O(2) quantum rotors on the body-centred cubic lattice

Each site of the infinite body-centred cubic lattice has a unit vector n with 2 components, whose squared angular momentum L² has levels l². A site has 8 neighbours.
H = ½ Σ L_i² − 0.1 Σ_⟨ij⟩ n_i·n_j.
Bound the ground-state energy per site, e.

Bounds are rounded outwards (lower ones down, upper ones up). Gaps come from the printed bounds.

Write the coupling as −0.4n·γn, where the matrix γ has 1/8 on bonds. Then −1 ≤ γ ≤ 1, and dropping L² gives e ≥ −0.4. Next give each bond the share |γ_ij| of its ends' kinetic energy. Its ground state is rotation invariant, and there it is |γ_ij| times the pendulum L² − 0.8 cos θ, with cos θ = n_i·n_j, which is tridiagonal on the zonal harmonics C_l, since cos θ C_l = ½(C_(l+1) + C_|l−1|). Its off-diagonal entries are negative, so putting any positive numbers in place of the C_l bounds it by the least ratio of a row's value to its C_l. Successive ratios C_l/C_(l−1) = 0.327, 0.0943, 0.0452, 1, 1, … give at least −0.2616. The shares add up to ½ per site, so e ≥ −0.131.

Completing a square gives L_i² ≥ div F_i − F_i² for any tangent field F_i. For a matrix B = b(γ), let F_i be the part of (Bn)_i tangent to the sphere, and s = n_i·(Bn)_i. Then L_i² ≥ B_ii − s + s² − (Bn)_i², and s² − s ≥ −1/4. What is left of H is a quadratic form in unit vectors, which its extreme eigenvalue bounds, so
e ≥ ½ tr b − 1/8 − ½ max(b² + 0.8γ),
with the trace taken per site and the maximum over −1 ≤ γ ≤ 1. Closed walks give tr γ² = 8/8² = 1/8, tr γ⁴ = 216/8⁴ and tr γ⁶ = 8000/8⁶, while tr γ = tr γ³ = tr γ⁵ = 0.
b = 0.806 − 0.496γ has tr b = 0.806 and b² + 0.8γ = 0.649636 + 0.000448γ + 0.246016γ² ≤ 0.8961, so e ≥ −0.171.
b = 0.897 − 0.495γ − 0.3γ² has tr b = 0.8595 and b² + 0.8γ = 0.804609 − 0.08803γ − 0.293175γ² + 0.297γ³ + 0.09γ⁴ ≤ 0.8105, so e ≥ −0.101.
b = 0.897 − 0.445γ − 0.23γ² − 0.154γ³ has tr b = 0.86825 and b² + 0.8γ = 0.804609 + 0.00167γ − 0.214595γ² − 0.071576γ³ + 0.18996γ⁴ + 0.07084γ⁵ + 0.023716γ⁶ ≤ 0.8047, so e ≥ −0.094.
The spherical model's b = √(0.8 − 0.8γ) has tr b ≥ 0.8774 by Gauss quadrature, so e ≥ −0.087, which is the spin-wave energy less 1/8.

From above, independent rotors with |ψ|² = exp(κ cos θ) have ⟨cos θ⟩ = m(κ) = I₁(κ)/I₀(κ) and energy (1/8)κm − 0.4m². At κ = 1.5, m = 0.5961 and e ≤ −0.030. If |ψ|² is the distribution of the directions of correlated Gaussian vectors, the bound is only −0.014.

The table collects the lower bounds, by the degree of b. Gaps to −0.030 are relative to the best trial state's |e|, 0.030.
method | e ≥ | gap | seconds
single bonds | −0.131 | 337% | –
degree 1 | −0.171 | 470% | 0.008
degree 2 | −0.101 | 237% | 0.006
degree 3 | −0.094 | 213% | 0.008
degree 5 | −0.089 | 197% | 0.01
degree 8 | −0.087 | 190% | 0.05
square root | −0.087 | 190% | 0.09
So −0.087 ≤ e ≤ −0.030. Second-order perturbation theory gives −(4 × 0.01)/2 ≈ −0.020, above a trial state. Spin waves give −0.4 + 1/2 × 0.877 ≈ 0.04, above a trial state.

With N components, the coupling scaled as N(N − 1), and the better lower bound's gap relative to the size of the upper bound:
N | factor | e ≥ (bonds) | e ≥ (square root) | e ≤ | state | gap
3 | 3 | −0.381 | −0.181 | −0.077 | product | 135%
5 | 10 | −1.233 | −0.451 | −0.224 | product | 101%
9 | 36 | −4.34 | −1.35 | −0.90 | Gaussian | 50%
16 | 120 | −14.31 | −4.04 | −3.22 | Gaussian | 25%
32 | 496 | −58.68 | −15.65 | −13.97 | Gaussian | 12%